Two unequal rooms joined by one door

The hard box 0 < x < 9, 0 < y < 11 has a thin hard wall at x = 6, open for 3 < y < 7. Bound the lowest levels of the continuum −∇².

Bounds, including those on the lowest level's shift, are rounded outwards (lower ones down, upper ones up). Gaps, percentages and the shift come from the printed numbers.

Without the wall, the first levels are 202π²/9801 = 0.2034 and 445π²/9801 = 0.4481. With the door shut, the first is 157π²/4356 = 0.355723. At energy E, the mode sin qy with q = mπ/11 has κ = √(q² − E), and with unit value at the wall and zero at both ends, its slope drops there by D = κ(coth 6κ + coth 3κ).

Weinstein's method lowers the levels by relaxing ψ = 0 on the wall to the single condition ∫gψ dy = 0. Take g = 1 on (0, 2.75), 11 on (2.75, 3), 12 on (7, 7.25) and 1 on (7.25, 11), so that G = ∫g sin qy dy = [1 + 10 cos(11q/4) − 11 cos(3q) + 12 cos(7q) − 11 cos(29q/4) − cos(11q)]/q. At E = 0.291:

m | κ | D | G | G²/D ≤
1 | 0.45764i | −1.0036 | 7.5433 | −56.69
2 | 0.1877975 | 0.5997 | −0.605 | 0.62
3 | 0.6657 | 1.3568 | 5.5143 | 22.42
4 | 1.007 | 2.019 | 2.990 | 4.43
5 | 1.322 | 2.645 | −2.804 | 2.98
6 | 1.6265 | 3.253 | −3.1294 | 3.02
7 | 1.925 | 3.850 | 2.035 | 1.08
8 | 2.220 | 4.440 | −1.560 | 0.55
9 | 2.513 | 5.026 | 1.796 | 0.65
10 | 2.8046 | 5.609 | 5.353 | 5.11

The later terms add at most 15.02, for a total of at most −0.81. A negative total means that the constraint removes the one level below E, so λ₁ ≥ 0.291. From above, let ψ solve −∇²ψ = Eψ in each room. Across the door it is piecewise linear, with 0 at the ends and 2 at 3.5, 3 at 5 and 2 at 6.5. Its transform is F = [−4 sin(3q) + 10/3 sin(7q/2) + 4/3 sin(5q) + 10/3 sin(13q/2) − 4 sin(7q)]/q². At E = 0.302:

m | κ | D | F | F²D ≤
1 | 0.469503i | −1.3185 | 8.1004 | −86.51
2 | 0.15578 | 0.5698 | 2.051 | 2.40
3 | 0.6573 | 1.341 | −5.3902 | 38.97
4 | 1.0015 | 2.008 | −2.3296 | 10.90
5 | 1.318 | 2.637 | 2.0032 | 10.59
6 | 1.623 | 3.246 | 0.875 | 2.49
7 | 1.922 | 3.844 | 0.004 | 0.01
8 | 2.2177 | 4.435 | 0.684 | 2.08
9 | 2.511 | 5.022 | −0.300 | 0.46
10 | 2.8026 | 5.605 | −0.991 | 5.51

The later terms add at most 12.33, for a total of at most −0.77. This has the sign of ∫|∇ψ|² − Eψ², so λ₁ ≤ 0.302. With several functions of each kind the sums become matrices, whose negative eigenvalues count the levels. The first row below starts afresh, with a constant g on each piece of wall and a single hat function in each door, and later rows subdivide these, most finely near the wall's tips.

functions g, ψ | λ₁ | λ₂ | λ₃ | λ₄ | λ₁'s gap/shift | time
2, 1 | 0.271 to 0.313 | 0.572 to 0.596 | 0.638 to 0.750 | 0.998 to 1.019 | 73% | 0.2 s
8, 5 | 0.2963 to 0.3004 | 0.5844 to 0.5871 | 0.697 to 0.710 | 1.010 to 1.013 | 7.1% | 0.2 s
16, 11 | 0.29774 to 0.29865 | 0.5854 to 0.5860 | 0.7016 to 0.7045 | 1.011 to 1.013 | 1.6% | 0.2 s
31, 21 | 0.298120 to 0.298219 | 0.5856 to 0.5858 | 0.7027 to 0.7031 | 1.011 to 1.012 | 0.17% | 0.4 s

The shift of λ₁ from the shut room is 0.05750 to 0.05761, and the table divides by the first. That is 38% of what removing the wall would give, with 36% of it open.